Anharmonic zero-point energy of TeO₂

In dimensionless normal coordinates q ∈ ℝ³, without rotational and Coriolis terms, model TeO₂ by H = Σωᵢ(pᵢ² + qᵢ²)/2 + V₃ + V₄ + 0.008Σqᵢ⁶, with pᵢ = −i∂ᵢ. In cm⁻¹, ω₁ = 879 (O–Te stretch), ω₂ = 867 (O–Te stretch) and ω₃ = 288 (bend), and

V₃ = −90q₁²q₂ − 29q₂³ + 14q₂q₃² − 4.5q₃³,
V₄ = 1.3q₁⁴ + 7.6q₁²q₂² − 3.5q₁²q₃² + 1.2q₂⁴ − 2.7q₂²q₃² + 0.28q₃⁴.

These are the leading terms, rounded, of a fit to B3LYP/def2-TZVPP gradients, and the sextic wall is added by hand. Bound the lowest eigenvalue E. All claims are about this model, not about experiment.

Bounds, including any figure marked "at least", are rounded outwards (lower ones down, upper ones up), and the threshold for t is rounded up. Widths and percentages come from the printed numbers.

The wall is needed. Without it, the potential along q = t(0, 1, 1) is 577.5t² − 19.5t³ − 1.22t⁴, negative beyond t = 15.2, so a wave packet moved out there has arbitrarily low energy.

The harmonic ground state has energy 1017, plus ¾(1.3 + 1.2 + 0.28) + ¼(7.6 − 3.5 − 2.7) = 2.435 from V₄ and 0.045 from the wall. So E ≤ 1019.48. At second order, V₃'s mean slopes lower this by 81.5²/1734 + 6.75²/576 = 3.910, and its three-quantum states by 1.065 (0.771 from q₁²q₂). The result, 1014.505, is no bound.

For polynomials Wᵢ(q), ‖(∂ᵢ + Wᵢ)ψ‖² ≥ 0 says that pᵢ² ≥ ∂ᵢWᵢ − Wᵢ². So E ≥ L if the potential plus Σωᵢ(∂ᵢWᵢ − Wᵢ²)/2 − L is a sum of squares. A semidefinite program finds W and Gram matrices of sizes 13 and 7, which are then made exact and checked. The slack is the distance from L to the best upper bound, 1014.556, relative to the 4.92 by which the harmonic state lies above that.

terms in Wᵢ | coefficients | L | slack | time
linear | 7 | 727.0 | 5840% | 100 ms
linear, and qᵢ², qᵢ³ | 12 | 940.4 | 1510% | 100 ms
any quadratic (without qᵢ³) | 17 | 979.0 | 723% | 100 ms
cubic in qᵢ and one other mode | 30 | 1014.02 | 11% | 100 ms
any cubic | 33 | 1014.02 | 11% | 100 ms

Ritz's method gives E ≤ 1015.61 with up to 2 quanta (10 states), 1014.558 with up to 4 quanta (35 states) and 1014.556 with up to 6 quanta (84 states). Up to 14 quanta change none of these digits.

The last certificate's largest terms are

W₁ ≈ 0.999q₁ − 0.069q₁q₂ − 0.002q₁q₃² + 0.001q₁q₂² + 0.001q₁³
W₂ ≈ 0.999q₂ − 0.065 − 0.034q₁² − 0.033q₂² + 0.009q₃²
W₃ ≈ 0.998q₃ + 0.02q₂q₃ − 0.016 − 0.016q₃² − 0.005q₂²q₃

To first order, −90q₁²q₂ calls for 2·(−90)/2625 = −0.069 as the coefficient of q₁q₂ in W₁; the optimum has −0.069. The dual program is a relaxation: it minimizes the energy over moments of q that obey just these inequalities. The next table gives the fall in L when one Wᵢ alone is kept linear, and uncertified moments for linear W / cubic W / the best Ritz state.

mode | loss | ⟨q⟩ | ⟨q²⟩ | ⟨q⁴⟩
1 (879) | 58 | 0 | 0.745 / 0.504 / 0.504 | 49.73 / 0.62 / 0.76
2 (867) | 65 | 0.031 / 0.094 / 0.094 | 0.626 / 0.513 / 0.512 | 33.77 / 0.65 / 0.79
3 (288) | 6.7 | 0.021 / 0.024 / 0.024 | 0.865 / 0.503 / 0.503 | 68.51 / 0.76 / 0.76

Of the first row's slack, the second row (one-mode terms) removes 74%, and the fourth (those and pairs of modes) 99.81%. For this model of TeO₂, 1014.02 ≤ E ≤ 1014.556, a width of 0.053% of E. The harmonic value 1017 is too high by at least 2.4, and the second-order one is not excluded. With the wall raised from 0.008, the same methods give [1014.34, 1014.65] (width 0.31) at 0.024 and [1014.67, 1014.98] (width 0.31) at 0.08.

Gaps and ratios use the printed bounds unless stated. Intermediate decimals and uncertified values are each rounded from full precision. The final lower bound is the row 'any cubic', and needs its whole certificate, not just the terms printed.